The low levels of LiH₁₂¹⁴⁺ as a centred hexagonal antiprism

Nucleus 1 (charge 3) is at (0,0,0); nuclei 2–7 (charge 1) are at height z = 0.8, 1 from the z axis, at azimuths 0°, 60°, …, 300°; nuclei 8–13 (charge 1) are at height z = −0.8, 1 from the z axis, at azimuths 30°, 90°, …, 330°. They are held fixed. An electron in ℝ³, at distances r₁, …, r₁₃ from them, has H = −½Δ − 3/r₁ − 1/r₂ − … − 1/r₁₃ in atomic units. Which levels lie below −6.845, and in what order?

Bounds are rounded outwards (lower ones down, upper ones up). Gaps come from the printed bounds, as does the estimate's percentage error, which is rounded down.

The point group D₆d makes the sites within {2–13} equivalent. Its 9 symmetry sectors are named here by a function that belongs to each, about the centroid, (s) being the invariant one and φ the azimuth; (x,y), (xy), (xz), (xyz) and (cos 3φ) are 2-fold. The second level of (s) is called 2(s). One s orbital on each of the 13 sites spans 2×(s), (x,y), (z), (xy), (xz), (xyz) and (cos 3φ), and the 39 p orbitals span 2×(s), 4×(x,y), 3×(z), 3×(xy), 3×(xz), 3×(xyz), 3×(cos 3φ), (sin 6φ) and (z sin 6φ).

Charge 3 alone has shells at −9/2, −9/8 and −1/2, and the others add −9.37 at its site. First-order perturbation theory within each shell is uncertified, and its states needn't resemble the true ones. Matched to each sector's levels by rank, it puts 1(s) near −13.85, 1(z) near −8.639, 1(x,y) near −8.428, 2(s) near −7.548, 1(xz) near −4.516, 3(s) near −4.434 and 1(xy) near −4.429.

By Birman–Schwinger, the levels below −(3.7)²/2 are as many as the eigenvalues above 3.7 of Σ ZᵢPᵢₙ/n, where Zᵢ is site i's charge and Pᵢₙ projects on its shell n of Sturmians (hydrogen orbitals with exponent 3.7) in the inner product of −½Δ + 6.845. Past shell N, replacing 1/n by 0 can only lower that count, and by 1/(N+1) only raise it. The larger count is finite once 15/(N+1) < 3.7, from N = 4 on. Interval arithmetic gives these numbers of levels in each sector, and of states in all:
N | (s) | (x,y) | (z) | (xy) | (xz) | others | states | time
2 | ≥0 | ≥0 | ≥0 | ≥0 | ≥0 | ≥0 | ≥0 | 10 ms
3 | ≥1 | ≥0 | ≥0 | ≥0 | ≥0 | ≥0 | ≥1 | 20 ms
4 | 1–4 | 1–3 | 1–3 | 0–1 | 0–1 | 0–2 | 4–21 | 60 ms
6 | 3 | 1 | 1 | 1 | 1 | 0 | 10 | 0.1 s
So exactly 10 states, not counting spin, lie below −6.845.

Moving the exponent from 3.7 until a count changes encloses each level E.
level | N=4 (0.2 s) | N=8 (0.5 s) | N=13 (3.1 s) | functions | last gap/(−E)
1(s) | [−15.4, −11.2] | [−14.00, −13.68] | [−13.895, −13.813] | 517 | 0.6%
2(s) | [−10.7, −6.0] | [−9.37, −9.10] | [−9.284, −9.218] | 517 | 0.7%
3(s) | [−8.11, −4.54] | [−7.340, −7.306] | [−7.3354, −7.3332] | 517 | 0.03%
1(x,y) | [−10.2, −7.4] | [−9.772, −9.739] | [−9.7636, −9.7577] | 888 | 0.06%
1(z) | [−10.5, −7.5] | [−10.010, −9.977] | [−10.0008, −9.9942] | 513 | 0.07%
1(xy) | [−8.44, −4.74] | [−7.612, −7.540] | [−7.5997, −7.5922] | 885 | 0.1%
1(xz) | [−9.08, −5.24] | [−8.206, −8.125] | [−8.189, −8.175] | 888 | 0.2%
Of 18 pairs of levels in different sectors, these columns order 4, 18 and 18. N = 13 proves 1(s) < 1(z) < 1(x,y) < 2(s) < 1(xz) < 1(xy) < 3(s).

The first excitation, to 1(z), costs between 3.81 and 3.91. The first-order estimate wrongly puts 3(s) below 1(xy). The estimate −4.516 for 1(xz) is at least 44% too high.

With all lengths times 2, N = 13 gives 1(s) in [−9.36, −8.96], 1(z) in [−5.856, −5.844], 1(x,y) in [−5.774, −5.761], 2(s) in [−5.84, −5.72], 1(xz) in [−5.115, −5.094], 1(xy) in [−4.847, −4.831] and 3(s) in [−4.703, −4.686]. These enclosures don't show that any pair changes order.